The Ising ferromagnet in a field on a two-dimensional net with coordination 5 and 6, from its Lee–Yang zeros

The infinite net has sites A, B, C and D in each cell (r₁,r₂). The bonds are A–B, A–B(1,0), A–C, A–C(0,−1), A–D(0,−1), B–C, B–C(−1,0), B–D, B–D(0,−1), C–D, C–D(1,0) and their translates, where a bare letter means cell 0. Relative to all spins up, each bond of unlike spins has weight u = e^(−2βJ) = 2/3, and each down spin z = e^(−2βh) = 1/2. Bound p = lim (ln Z)/N per site.

Bounds are rounded outwards (lower ones down, upper ones up), and the table's gaps come from the printed numbers.

By Lee and Yang all zeros lie at z = e^(iθ), so p is the mean of g(x) = ½ ln(1/4 + (1/2)x) over x = 2 − 2cos θ in [0, 4], and g's derivatives alternate in sign. The cluster expansion p = Σ bₖzᵏ gives cₖ = ⟨cos kθ⟩ = −k bₖ, and then ⟨x⟩ = 2 − 2c₁, ⟨x²⟩ = 6 − 8c₁ + 2c₂, and so on.

A cell has two sites of coordination 5 and two sites of coordination 6, eleven bonds, six triangles and eight four-rings. Expanding the density of down spins on Weitz's tree of self-avoiding walks gives, per cell of four sites:
4b₁ = 2u⁵ + 2u⁶, so c₁ = −80/729
4b₂ = u⁸ + 8u⁹ − 8u¹¹ − 3u¹², so c₂ ≈ −0.06575
4b₃ = 2u¹⁰ + 4u¹¹ + 14u¹² + 14u¹³ − 40u¹⁴ − (148/3)u¹⁵ + 18u¹⁶ + 32u¹⁷ + (20/3)u¹⁸, so c₃ ≈ −0.05661
4b₄ = 5u¹² + 6u¹³ + 25u¹⁴ + 16u¹⁵ + (19/2)u¹⁶ − 84u¹⁷ − 300u¹⁸ − 16u¹⁹ + 446u²⁰ + 206u²¹ − 169u²² − 128u²³ − (35/2)u²⁴, so c₄ ≈ −0.05093
4b₅ = 2u¹³ + 8u¹⁴ + 24u¹⁵ + 34u¹⁶ + 36u¹⁷ + 28u¹⁸ − 160u¹⁹ − 348u²⁰ − 800u²¹ − 592u²² + 2356u²³ + 3112u²⁴ − (7588/5)u²⁵ − 3430u²⁶ − 452u²⁷ + 1138u²⁸ + 512u²⁹ + (252/5)u³⁰, so c₅ ≈ −0.04649
4b₆ = u¹⁴ + 10u¹⁵ + 12u¹⁶ + 60u¹⁷ + 80u¹⁸ + 86u¹⁹ − 58u²⁰ − 268u²¹ − 714u²² − 1986u²³ − (4697/3)u²⁴ + 7484u²⁶ + (57926/3)u²⁷ − 497u²⁸ − 36412u²⁹ − 18871u³⁰ + 23240u³¹ + 20934u³² − (5972/3)u³³ − 6652u³⁴ − 2048u³⁵ − 154u³⁶, so c₆ ≈ −0.04208
The next cₖ are about −0.0378, −0.0340.

For k = 0, 1, …, the moments mₖ = ⟨xᵏ⟩ begin 1, 1618/729, 1195106/177147, then about 22.6164, 79.4125, 286.479. The means of (4 − x)xᵏ begin 1298/729, 377590/177147, then about 4.36927, 11.0529, 31.1711. These means, and the rules and series below, use the unrounded cₖ.

A Gauss, Radau or Lobatto rule replaces the spectrum by a few weighted nodes with the same moments up to order K, fixing none, one or both ends of x's range as nodes. The others are the roots of a polynomial that is orthogonal under the weight which vanishes at those ends. The rule integrates a Hermite interpolant of g, whose remainder has one sign, so rules with a node at 0 give lower bounds and the others upper bounds.
K = 1: Lobatto gives (649/1458) g(0) + (809/1458) g(4) ≈ −0.309 + 0.225, so p ≥ −0.084.
   Gauss gives g(1618/729), so p ≤ 0.154.
K = 2: Radau gives 0.2698 g(0) + 0.7302 g(3.040) ≈ −0.187 + 0.208, so p ≥ 0.021.
   Radau gives 0.6352 g(1.197) + 0.3648 g(4) ≈ −0.052 + 0.148, so p ≤ 0.096.
K = 3: Lobatto gives 0.1852 g(0) + 0.5332 g(2.050) + 0.2816 g(4) ≈ −0.1284 + 0.0648 + 0.1142, so p ≥ 0.050.
   Gauss, from the roots of x² − 4.1986x + 2.5723, gives 0.4556 g(0.7448) + 0.5444 g(3.454) ≈ −0.108 + 0.186, so p ≤ 0.078.
K = 4: Radau, from the roots of x² − 5.056x + 5.179, gives 0.1358 g(0) + 0.4163 g(1.427) + 0.4479 g(3.629) ≈ −0.094 − 0.008 + 0.162, so p ≥ 0.060.
   Radau, from the roots of x² − 3.20334x + 1.38086, gives 0.3502 g(0.5133) + 0.4270 g(2.690) + 0.2228 g(4) ≈ −0.119 + 0.100 + 0.090, so p ≤ 0.071.

Gaps are relative to the last row's midpoint, p ≈ 0.0667.
K | p ≥ | p ≤ | gap/p
5 | 0.0641 | 0.0685 | 6.6%
6 | 0.0656 | 0.0675 | 2.8%
7 | 0.06625 | 0.06703 | 1.2%
8 | 0.06651 | 0.06685 | 0.51%
These rules and 8 exact moments took 2 s. Up to K = 1 the lower rules don't beat the trivial p ≥ 0. The cluster expansion begins with about 0.05487 + 0.008219 + 0.002359 + 0.0007958 ≈ 0.06624. Over a range of z, until the bounds grow wide, K = 8 gives:
z | p ≥ | p ≤
1/10 | 0.011322 | 0.011323
1/4 | 0.029844 | 0.029846
1/2 | 0.06651 | 0.06685
3/4 | 0.110 | 0.122

The magnetization is M = ⟨(3/4)/(1/4 + (1/2)x)⟩. That function's derivatives have the opposite signs, so the K = 8 rules swap sides and give 0.8293 ≤ M ≤ 0.8352. Using only |cₖ| ≤ 1 beyond order 8 would leave a gap of 0.00079 in p, 2.3 times the one in the row K = 8.